Random springs in a harmonic honeycomb bilayer: the zero-point energy

Atoms of mass 1 on the infinite honeycomb bilayer (one layer directly above the other) have one displacement x each. A site has 3 in-plane bonds and 1 interlayer bond. A bond costs ½K(x_i − x_j)², with K = 1 (in-plane) and 3 (interlayer). Independently, with probability 2/3, each interlayer bond has its stiffness multiplied by 4.
Bound the quantum ground-state energy per atom, e, with ħ = 1.

Bounds and ranges, including those in percent, are rounded outwards (lower ends down, upper ends up). Gaps and other percentages come from the printed bounds.

Let ξ = 1 or 4 be the factor on an interlayer bond's stiffness, so that ξ_k = ⟨ξᵏ⟩ = 3, 11, 43, 171. With D the force-constant matrix in mass-weighted coordinates, e = ½ tr √D per atom. This is 1.155345 to 1.155392 if every ξ = 1, and 1.707222 to 1.707313 if every ξ = 4. It is jointly concave in the ξ's and, as a trace norm, jointly convex in their square roots. By Jensen's inequality, the uniform crystal with ξ = 3 gives e ≤ 1.55361, and that with ξ = 25/9 = ⟨√ξ⟩² gives e ≥ 1.51646. Raising one ξ lowers D^(−1/2), and with it the slope of e in any other, so e is also concave in the probability. Two pure domains thus give e ≥ 1/3 × 1.155345 + 2/3 × 1.707222 ≥ 1.52326.

At most μ₀ = 1 mode per atom can have ω > 0. The moments μ_k = tr Dᵏ per atom are sums over closed walks on the springs. Staying on one has the weight K(1/m_i + 1/m_j), and stepping to another at the same atom ±K/m. Using one interlayer bond j times brings a factor ξ_j:
μ₁ = 3 + 3ξ₁ = 12
μ₂ = 12 + 18ξ₁ + 18ξ₂ = 264
μ₃ = 54 + 108ξ₁ + 162ξ₂ + 108ξ₃ = 6804
μ₄ = 258 + 648ξ₁ + 1188ξ₂ + 108ξ₁² + 1296ξ₃ + 648ξ₄ = 182778

Now 2e sums ω over the modes, and μ_k sums ω²ᵏ. By Hölder's inequality, e ≤ ½√(μ₀μ₁) ≤ 1.7321 and e ≥ ½√(μ₁³/μ₂) ≥ 1.2792. Polynomials that are nonnegative for ω ≥ 0 and have no odd power beyond ω, summed over the modes, do better:
(ω − 2)²(ω − 5)²(ω² + 14ω + 59) = ω⁶ − 68ω⁴ + 2211ω² − 6860ω + 5900 ≥ 0, so 13720e ≤ 5900μ₀ + 2211μ₁ − 68μ₂ + μ₃, or e ≤ 1.5514.
ω(ω − 3)²(ω − 5)²(79ω³ + 1264ω² + 7201ω + 15360) = 79ω⁸ − 5597ω⁶ + 145549ω⁴ − 2066175ω² + 3456000ω ≥ 0, so 6912000e ≥ 2066175μ₁ − 145549μ₂ + 5597μ₃ − 79μ₄, or e ≥ 1.4484.

Such polynomials with n double roots need the moments up to μ_2n, and the best roots are Gauss nodes. The moments are exact, from an expansion in the fluctuations of ξ with the listed number of terms.
n | μ_2n/μ_(2n−1) | terms | e ≥ | e ≤ | gap/upper bound | seconds from n − 1 to n
2 | 26.9 | 28 | 1.468 | 1.551 | 5.4% | 0.002
3 | 27.4 | 91 | 1.491 | 1.534 | 2.8% | 0.002
4 | 27.5 | 262 | 1.5101 | 1.5286 | 1.2% | 0.004
5 | 27.7 | 715 | 1.5152 | 1.5259 | 0.70% | 0.006
6 | 27.8 | 1882 | 1.5189 | 1.5253 | 0.42% | 0.009
8 | 28.0 | 12316 | 1.5210 | 1.5244 | 0.22% | 0.05
10 | 28.2 | 77084 | 1.52229 | 1.52397 | 0.11% | 0.5
12 | 28.4 | 471722 | 1.52283 | 1.52382 | 0.065% | 4
14 | 28.5 | 2845658 | 1.52312 | 1.52374 | 0.041% | 27
The moments haven't caught up with the lower bound from uniform crystals, and 1.52326 ≤ e ≤ 1.52374.

The random mixture lies at most 0.032% above two pure domains. At other probabilities, with n = 13 or the domains for the lower bound:
probability | μ₁ | μ₂ | e ≥ | e ≤ | excess over domains
0.1 | 6.9 | 80.4 | 1.21053 (domains) | 1.21085 | at most 0.027%
0.25 | 8.25 | 129 | 1.29331 (domains) | 1.29376 | at most 0.035%
0.5 | 10.5 | 210 | 1.43128 (domains) | 1.43184 | at most 0.039%
0.75 | 12.75 | 291 | 1.56925 (domains) | 1.56973 | at most 0.031%
0.9 | 14.1 | 339.6 | 1.65203 (domains) | 1.65238 | at most 0.021%